An electron in a fourfold-symmetric island with 9 facets

In nm, the crystal is cut out by z ≥ 0, x + z ≤ 3 and 2x + z ≤ 5, with their images under x → −x, y → −y and x ↔ y. Bound the lowest eigenvalue λ of the continuum −∇² with hard walls, and the confinement energy 38.1λ/m meV for an effective mass of m = 0.13 electron masses.

Bounds are rounded outwards (lower ones down, upper ones up). Gaps, percentages and energies in meV come from the printed bounds.

facet | copies | corners | area | distance from (0, 0, 3/2) | copies×area/distance
z = 0 | 1 | (−5/2, −5/2, 0), (5/2, −5/2, 0), (5/2, 5/2, 0), (−5/2, 5/2, 0) | 25 | 3/2 | 50/3
x + z = 3 | 4 | (2, −2, 1), (2, 2, 1), (0, 0, 3) | 4√2 | 3√2/4 | 64/3
2x + z = 5 | 4 | (5/2, −5/2, 0), (5/2, 5/2, 0), (2, 2, 1), (2, −2, 1) | 9√5/4 | 7√5/10 | 90/7

The volume is 25/2 + 8 + 21/2 = 31, and a ball of that volume has a lower level (Faber–Krahn), so λ ≥ 2.598. A trial state that is constant on scaled copies of the surface gives λ ≤ π²Σ(area/distance)/(3×volume) ≈ π²×50.857/(3×31.000), at most 5.398.

The section at height z has the area S = 25 − 10z + z² for 0 ≤ z ≤ 1 and 36 − 24z + 4z² for 1 ≤ z ≤ 3. By Faber–Krahn in the plane it costs at least V = (2.4048255…)²π/S, so the lowest level of −f″ + Vf is a lower bound. With each slab's least V, integrate −f″ + Vf = 3.06f downwards from f(3) = 0:

down to z | largest S | V ≥ | −f′/f
2.8 | 0.1600 | 113 | 10.8
2.6 | 0.6400 | 28.3 | 5.54
2.4 | 1.440 | 12.6 | 3.64
2.2 | 2.560 | 7.09 | 2.61
2 | 4.000 | 4.54 | 1.92
1.8 | 5.760 | 3.15 | 1.40
1.6 | 7.840 | 2.31 | 0.973
1.4 | 10.24 | 1.77 | 0.593
1.2 | 12.96 | 1.40 | 0.226
1 | 16.00 | 1.13 | −0.163
0.8 | 17.64 | 1.02 | −0.603
0.6 | 19.36 | 0.938 | −1.19
0.4 | 21.16 | 0.858 | −2.17
0.2 | 23.04 | 0.788 | −4.78
0 | 25.00 | 0.726 | −413

With no node, λ ≥ 3.06. Among states even under x → −x and y → −y, Liu's Crouzeix–Raviart bound (10594 faces) puts the first two levels above 3.43 and 6.76. Given the second, Lehmann–Goerisch turns each Ritz upper bound into a lower one, here with polynomials on 54 tetrahedra:

degree | functions | lower | upper | gap/upper | time
2 | 66 | 3.67 | 3.94 | 6.9% | 20 ms
3 | 228 | 3.809 | 3.821 | 0.31% | 40 ms
4 | 548 | 3.81515 | 3.81606 | 0.024% | 80 ms
6 | 1878 | 3.81566 | 3.81577 | 0.0029% | 0.4 s

With 3.81566 ≤ λ ≤ 3.81577, the energy is 1118.28 to 1118.32 meV, of which Faber–Krahn proves 68% and the slices 80%. The lowest level that is odd under x → −x lies in [6.3155, 6.3207], by the same method, so it is 732.6 to 734.2 meV higher.